Zero-point isotope shift between ²⁴Mg²⁰⁵Tl and ²⁶Mg²⁰⁵Tl

The ²Π state of ²⁴Mg²⁰⁵Tl, not rotating and with electron spin ignored, is modelled in cm⁻¹ on the whole line by

H = −1.76644 d²/dx² + V, V = 2192y² + 100y³ − 60y⁴ − 40y⁵, y = 1 − e⁻ˣ < 1.

Here x = 1.5(r − 3.061) for a bond length r in Å, and the reduced mass 21.4724 u gives the kinetic coefficient K = 1.76644. V was fitted to CCSD(T)/def2-TZVPP energies from 2.71 to 3.81 Å (rms error 0.2 cm⁻¹ about its unrounded minimum) and made to keep a single well outside that range; the rounded numbers define H.

For ²⁶Mg²⁰⁵Tl (reduced mass 23.0596 u) V is the same and K = 1.64485. With E(K) the lowest eigenvalue, bound Δ = E(1.76644) − E(1.64485), and the rms spread of r in ²⁴Mg²⁰⁵Tl. All claims are about this model, not about experiment.

Bounds, including derived ones and any figure marked "at least", are rounded outwards (lower ones down, upper ones up). Percentages of Δ come from the printed bounds, and ⟨V⟩ is the printed upper bound less the kinetic energy.

Sturm's theorem gives V ≥ 2046.1(y + 0.00162)² − 0.08, a Morse curve, so at each K used below

E(K) ≥ 1.00162√(2046.1K) − K/4 − 0.08.

This is 59.69 for ²⁴Mg²⁰⁵Tl and 57.61 for ²⁶Mg²⁰⁵Tl. The state exp(−px − be⁻ˣ) has kinetic energy Kp/2. For ²⁴Mg²⁰⁵Tl, p = 34.73 and b = 35.2 give 30.67423 and ⟨V⟩ ≈ 31.09266, so E ≤ 61.76689, with energy variance 0.1963. For ²⁶Mg²⁰⁵Tl, p = 36.03 and b = 36.5 give 29.63197 and ⟨V⟩ ≈ 29.98672, so E ≤ 59.61869, with energy variance 0.1889. From V ≥ 2050(y + 0.004)² − 1, the next levels are at least 176.2 and 170.2. Temple's inequality subtracts 0.1963/114.43 and 0.1889/110.58, leaving the lower bounds 61.76516 and 59.61697.

Subtracting gives 0.0 ≤ Δ ≤ 4.2 with the Morse bound. But H is linear in K, so E(K) is concave, and the slope Δ/0.12159 lies between those of chords reaching a distance h further out on either side, to fictitious masses. Errors in E are then multiplied by 0.12159/h, while curvature costs more as h grows. With h = 0.8, the Morse formula gives E(2.56644) ≥ 71.86 and E(0.84485) ≥ 41.35, so

(71.86 − 61.76689)/0.8 ≤ Δ/0.12159 ≤ (59.61869 − 41.35)/0.8, or 1.5 ≤ Δ ≤ 2.8.

The table repeats this with three grades of bound on E, each also calculated at the fictitious masses. The last multiplies the trial state by a sextic in y (4 ms per mass), which gives [61.7663867, 61.7663868] and [59.6181903, 59.6181904] for the two real ones.

Δ from | Morse | Temple | Temple, 7 functions
subtraction | [0.0, 4.2] | [2.1464, 2.1500] | [2.1481963, 2.1481965]
h = 0.8 | [1.5, 2.8] | [1.91, 2.56] | [1.91, 2.56]
h = 0.2 | [0.7, 3.5] | [2.05, 2.27] | [2.05, 2.26]
h = 0.07 | [−1.6, 5.7] | [2.08, 2.22] | [2.08, 2.22]
h = 0.02 | [−11, 15] | [2.09, 2.21] | [2.103, 2.195]
h = 0.003 | [−83, 84] | [2.04, 2.26] | [2.109, 2.189]

With the Morse bound, chords at h = 0.8 narrow the width from 196% of Δ to 61%. With Temple's, subtraction (0.17% of Δ) beats the best chords (5.6%, at h = 0.02). With 7 functions, subtraction (9.3×10⁻⁶% of Δ) beats the best chords (3.7%, at h = 0.003). The table's best ends give 2.1481963 ≤ Δ ≤ 2.1481965 cm⁻¹. The harmonic rule √2192·(√1.76644 − √1.64485) = 2.17978 is too high by at least 0.031; less the Morse term 0.12159/4 it is 2.14938, too high by at least 0.0011.

The slope dE/dK is ⟨−d²/dx²⟩. Chords to K = 1.76644 ± 0.002, with 11 functions, put it between 17.3485 and 17.3586, so Heisenberg's inequality gives Var x ≥ 1/(4·17.3586). In the other direction, the sum rule Σₙ(Eₙ − E₀)|x₀ₙ|² = 1.76644 gives Var x ≤ 1.76644/(E₁ − E₀). From V ≥ 2060(y + 0.007)² − 2, E₂ ≥ 290, and Lehmann's method with 10 functions proves E₁ − E₀ ≥ 120.997. Dividing by the scale 1.5 Å⁻¹, the rms spread of r in ²⁴Mg²⁰⁵Tl lies in [8.000, 8.056] pm. A grid solution has 8.028 pm, with 1.3% of the sum rule beyond n = 1 (both uncertified). The harmonic value 7.9425 pm is too low by at least 0.057 pm.

Gaps and ratios use the printed bounds unless stated. Intermediate decimals and uncertified values are each rounded from full precision.